Completing the square for a quartic single well

(a) A particle on the line has H = −d²/dx² + V with V = 4x⁴ + x²/2 − x/2 (ħ²/2m = 1). E₀ is its lowest energy. Bound E₀ from below by factorizing H, and from above by a trial state.
(b) As in (a), with V = 4x⁴ + x²/2 − x.
(c) As in (a), with V = 4x⁴ + x²/2 − 2x.

Bounds are rounded outwards (lower ones down, upper ones up). Gaps, and the percentages by which bounds miss, come from the rounded numbers as printed.

(a) For real W(x), integrating ‖ψ′ + Wψ‖² by parts gives H = A†A + U, with A = d/dx + W and U = V + W′ − W². As A†A ≥ 0, E₀ ≥ inf U, and a number lies under U if the difference can be written with no negative term.

With W = ax, U = 4x⁴ + (1/2 − a²)x² − x/2 + a, and inf U is largest near a = 1.60. For W = 3x/2,
  W′ = 3/2 and W² = 9x²/4
  U = 4x⁴ − 7x²/4 − x/2 + 3/2
  U − 1 = 4x⁴ − 7x²/4 − x/2 + 1/2 = 4(x² − 1/4)² + (1/4)(x − 1)² ≥ 0
so E₀ ≥ 1.

With W = bx + a, U = 4x⁴ + (1/2 − b²)x² − (2ab + 1/2)x + b − a², and inf U is largest near a = −0.147 and b = 1.70. For W = 5x/3 − 1/6,
  W′ = 5/3 and W² = 25x²/9 − 5x/9 + 1/36
  U = 4x⁴ − 41x²/18 + x/18 + 59/36
  U − 5/4 = 4x⁴ − 41x²/18 + x/18 + 7/18 = 4(x² − 3/10)² + (11/90)(x + 5/22)² + 149/6600 ≥ 0
so E₀ ≥ 5/4 = 1.25.

Upper bound. The mean energy of any trial state is at least E₀. Take ψ = φ = e^(−7x²/6), so that ψ′/φ = −7x/3. Averaging over the normalized φ², x is Gaussian with mean 0 and variance 3/14, so ⟨x⟩ = 0, ⟨x²⟩ = 3/14 and ⟨x⁴⟩ = 27/196. Then
  kinetic = ⟨49x²/9⟩ = 7/6
  potential = ⟨4x⁴ + x²/2 − x/2⟩ = 27/49 + 3/28 = 129/196
and E₀ ≤ 7/6 + 129/196 = 1073/588 < 1.825.

So 1.250 ≤ E₀ ≤ 1.825, a gap of 31% of the zero-point energy (1.86). Numerically (uncertified) E₀ ≈ 1.7830. On the same scale the lower bounds 1.000 and 1.250 miss it by 42% and 29%, and the upper by 2.3%. In the numerical state, and for the last W, ⟨A†A⟩ makes up 21% of E₀ − 5/4 and ⟨U − 5/4⟩ the other 79%.

(b) With W = ax, U = 4x⁴ + (1/2 − a²)x² − x + a, and inf U is largest near a = 1.51. For W = 3x/2,
  W′ = 3/2 and W² = 9x²/4
  U = 4x⁴ − 7x²/4 − x + 3/2
  U − 3/4 = 4x⁴ − 7x²/4 − x + 3/4 = 4(x² − 1/3)² + (11/12)(x − 6/11)² + 13/396 ≥ 0
so E₀ ≥ 3/4 = 0.75.

With W = bx + a, U = 4x⁴ + (1/2 − b²)x² − (2ab + 1)x + b − a², and inf U is largest near a = −0.288 and b = 1.74. For W = 7x/4 − 1/4,
  W′ = 7/4 and W² = 49x²/16 − 7x/8 + 1/16
  U = 4x⁴ − 41x²/16 − x/8 + 27/16
  U − 6/5 = 4x⁴ − 41x²/16 − x/8 + 39/80 = 4(x² − 1/3)² + (5/48)(x − 3/5)² + 1/180 ≥ 0
so E₀ ≥ 6/5 = 1.2.

Upper bound. Take ψ = φ = e^(−6(x − 1/10)²/5), so that ψ′/φ = 6/25 − 12x/5. Averaging over the normalized φ², x is Gaussian with mean 1/10 and variance 5/24, so ⟨x⟩ = 1/10, ⟨x²⟩ = 131/600 and ⟨x⁴⟩ = 17137/120000. Then
  kinetic = ⟨144x²/25 − 144x/125 + 36/625⟩ = 786/625 − 72/625 + 36/625 = 6/5
  potential = ⟨4x⁴ + x²/2 − x⟩ = 17137/30000 + 131/1200 − 1/10 = 1451/2500
and E₀ ≤ 6/5 + 1451/2500 = 4451/2500 < 1.781.

So 1.200 ≤ E₀ ≤ 1.781, a gap of 29% of the zero-point energy (1.98). Numerically (uncertified) E₀ ≈ 1.7468. On the same scale the lower bounds 0.750 and 1.200 miss it by 50% and 28%, and the upper by 1.7%. In the numerical state, and for the last W, ⟨A†A⟩ makes up 18% of E₀ − 6/5 and ⟨U − 6/5⟩ the other 82%.

(c) With W = ax, U = 4x⁴ + (1/2 − a²)x² − 2x + a, and inf U is largest near a = 1.35. For W = x,
  W′ = 1 and W² = x²
  U = 4x⁴ − x²/2 − 2x + 1
  U − 1/12 = 4x⁴ − x²/2 − 2x + 11/12 = 4(x² − 1/4)² + (3/2)(x − 2/3)² ≥ 0
so E₀ ≥ 1/12 > 0.083.

With W = bx + a, U = 4x⁴ + (1/2 − b²)x² − (2ab + 2)x + b − a², and inf U is largest near a = −0.544 and b = 1.84. For W = 2x − 1/2,
  W′ = 2 and W² = 4x² − 2x + 1/4
  U = 4x⁴ − 7x²/2 + 7/4
  U − 63/64 = 4x⁴ − 7x²/2 + 49/64 = 4(x² − 7/16)² ≥ 0
so E₀ ≥ 63/64 > 0.984.

Upper bound. Take ψ = φ = e^(−5(x − 1/5)²/4), so that ψ′/φ = 1/2 − 5x/2. Averaging over the normalized φ², x is Gaussian with mean 1/5 and variance 1/5, so ⟨x⟩ = 1/5, ⟨x²⟩ = 6/25 and ⟨x⁴⟩ = 106/625. Then
  kinetic = ⟨25x²/4 − 5x/2 + 1/4⟩ = 3/2 − 1/2 + 1/4 = 5/4
  potential = ⟨4x⁴ + x²/2 − 2x⟩ = 424/625 + 3/25 − 2/5 = 249/625
and E₀ ≤ 5/4 + 249/625 = 4121/2500 < 1.649.

A more flexible state does better. Take ψ = (1 − x/2)φ with φ = e^(−(x − 1/2)²), so that ψ′/φ = x² − 5x/2 + 1/2. Averaging over the normalized φ², x is Gaussian with mean 1/2 and variance 1/4, so ⟨x⟩ = 1/2, ⟨x²⟩ = 1/2, ⟨x³⟩ = 1/2, ⟨x⁴⟩ = 5/8, ⟨x⁵⟩ = 13/16 and ⟨x⁶⟩ = 19/16. Then
  norm = ⟨x²/4 − x + 1⟩ = 1/8 − 1/2 + 1 = 5/8
  kinetic = ⟨x⁴ − 5x³ + 29x²/4 − 5x/2 + 1/4⟩ = 5/8 − 5/2 + 29/8 − 5/4 + 1/4 = 3/4
  potential = ⟨x⁶ − 4x⁵ + 33x⁴/8 − x³ + 5x²/2 − 2x⟩ = 19/16 − 13/4 + 165/64 − 1/2 + 5/4 − 1 = 17/64
and E₀ ≤ (3/4 + 17/64)/(5/8) = 13/8 = 1.625.

So 0.984 ≤ E₀ ≤ 1.625, a gap of 29% of the zero-point energy (2.24). Numerically (uncertified) E₀ ≈ 1.6034. On the same scale the lower bounds 0.083 and 0.984 miss it by 68% and 28%, and the upper bounds 1.649 and 1.625 by 2.0% and 0.96%. In the numerical state, and for the last W, ⟨A†A⟩ makes up 12% of E₀ − 63/64 and ⟨U − 63/64⟩ the other 88%.